The one-dimensional soft-Coulomb model of [He–H–H–H–H]²⁺

Four electrons on a continuous line repel by w(r) = 1/√(r² + 1), in atomic units. Fixed nuclei of charges 2, 1, 1, 1 and 1 at x = −6, −3, 0, 3 and 6 attract each with v(x) = −2/√((x + 6)² + 1) − 1/√((x + 3)² + 1) − 1/√(x² + 1) − 1/√((x − 3)² + 1) − 1/√((x − 6)² + 1). E is the lowest singlet, and E′ the lowest triplet. Nuclear repulsion is not included.

Bounds, including those on v and orbital energies, are rounded outwards (lower ones down, upper ones up). Gaps come from the printed numbers.

Cutting the line at ±14 with Neumann conditions can only lower E, and v ≥ −0.519 outside. With one, two, three or four electrons out there, their repulsion dropped and the rest bounded as below, the energy is at least −5.404 − 0.519 = −5.923, −3.966 − 2 × 0.519 = −5.004, −2.227 − 3 × 0.519 = −3.784 or −4 × 0.519 = −2.076. So a lower bound for |x| < 14 holds on the whole line, up to −5.923.

At the nuclei, v(−6) = −2 − 1/√10 − 1/√37 − 1/√82 − 1/√145 = −2.674, v(−3) = −2/√10 − 1 − 1/√10 − 1/√37 − 1/√82 = −2.224, v(0) = −2/√37 − 1/√10 − 1 − 1/√10 − 1/√37 = −2.126, v(3) = −2/√82 − 1/√37 − 1/√10 − 1 − 1/√10 = −2.018 and v(6) = −2/√145 − 1/√82 − 1/√37 − 1/√10 − 1 = −1.757. Inside the cuts, orbitals 1 to 5 have energies of at least −2.227, −1.951, −1.815, −1.658, −1.448. Dropping w gives E ≥ −2 × 2.227 − 2 × 1.951 = −8.356.

A preliminary trial state gives E ≤ −6.5. Bazley's inequality w ≥ P[P(w + c)⁻¹P]⁻¹P − c holds for any projection P and shift c > 0. If P keeps the orbital products with energy under the cutoff −6.5 + 6c, all others stay at or above −6.5, and a finite matrix gives the bound. Projected singly, the pairs in the orbitals (1,1,2,2), even or odd under exchange, would trade means for harmonic means:
pair | number | ⟨w⟩ | 1/⟨1/(w + 0.02)⟩ − 0.02
(1,1) even | 1 | 0.690 | 0.594
(1,2) odd | 3 | 0.330 − 0.055 ≈ 0.275 | 0.231
(1,2) even | 1 | 0.330 + 0.055 ≈ 0.385 | 0.265
(2,2) even | 1 | 0.501 | 0.359
First order is about −8.356 + 0.690 + 3 × 0.275 + 0.385 + 0.501 ≈ −5.955. The cutoff −6.38 keeps 187 singlets and gives −6.534. The best trial state's main configurations in the first eight orbitals have these uncertified weights.
orbitals | energy | in that matrix's lowest state | in the best trial state
(1,1,2,3) | −2 × 2.227 − 1.951 − 1.815 = −8.220 | 0.3415 | 0.3357
(1,1,2,4) | −2 × 2.227 − 1.951 − 1.658 = −8.063 | 0.2472 | 0.2399
(1,1,2,2) | −2 × 2.227 − 2 × 1.951 = −8.356 | 0.1031 | 0.1003
(1,1,2,5) | −2 × 2.227 − 1.951 − 1.448 = −7.853 | 0.0792 | 0.0769
(1,1,3,3) | −2 × 2.227 − 2 × 1.815 = −8.084 | 0.0653 | 0.0677
(1,1,3,5) | −2 × 2.227 − 1.815 − 1.448 = −7.717 | 0.0380 | 0.0384
(1,1,4,4) | −2 × 2.227 − 2 × 1.658 = −7.770 | 0.0363 | 0.0362
all others | – | 0.0894 | 0.1049

Rayleigh–Ritz with walls at ±14 gives upper bounds, and gaps are relative to w's effect, 1.83.
c | cutoff | Neumann states | lower | upper | gap | time
0.02 | −6.38 | 187 | −6.534 | −6.518 | 0.87% | 70 ms
0.15 | −5.6 | 582 | −6.5267 | −6.5217 | 0.27% | 0.22 s
0.3 | −4.7 | 1600 | −6.5244 | −6.5223 | 0.11% | 1.8 s
So −6.5244 ≤ E ≤ −6.5223. Removing electrons in turn (the least spin is lowest, by Lieb–Mattis) leaves [He–H–H–H–H]³⁺ in [−5.40280, −5.40208], costing 1.11950 to 1.12232, then [He–H–H–H–H]⁴⁺ in [−3.96583, −3.96581], costing 1.43625 to 1.43699, then [He–H–H–H–H]⁵⁺ in [−2.22601, −2.22600], costing 1.73980 to 1.73983.

The same method encloses the other state.
state | bound without w (inside the cuts) | main orbitals and weight | lower | upper | minus E
lowest triplet | −8.220 | (1,1,2,4), 41% | −6.5029 | −6.4990 | [0.0194, 0.0254]

Moving the five nuclei gives:
spacings | nuclear repulsion | that plus E | E′ − E (≥ 0 by Lieb–Mattis)
2, 2, 2, 2 | 5w(2) + 4w(4) + 3w(6) + 2w(8) = 3.9475 | [−3.8545, −3.8504] | [0.1020, 0.1107]
2.5, 2.5, 2.5, 2.5 | 5w(2.5) + 4w(5) + 3w(7.5) + 2w(10) = 3.2369 | [−3.8388, −3.8351] | [0.0445, 0.0537]
3, 3, 3, 3 | 5w(3) + 4w(6) + 3w(9) + 2w(12) = 2.73612 | [−3.7883, −3.7861] | [0.0194, 0.0254]
3.5, 3.5, 3.5, 3.5 | 5w(3.5) + 4w(7) + 3w(10.5) + 2w(14) = 2.3662 | [−3.7364, −3.7287] | [0.0027, 0.0187]
4.5, 4.5, 4.5, 4.5 | 5w(4.5) + 4w(9) + 3w(13.5) + 2w(18) = 1.8589 | [−3.647, −3.631] | [0, 0.019]
The total rises at each step outwards.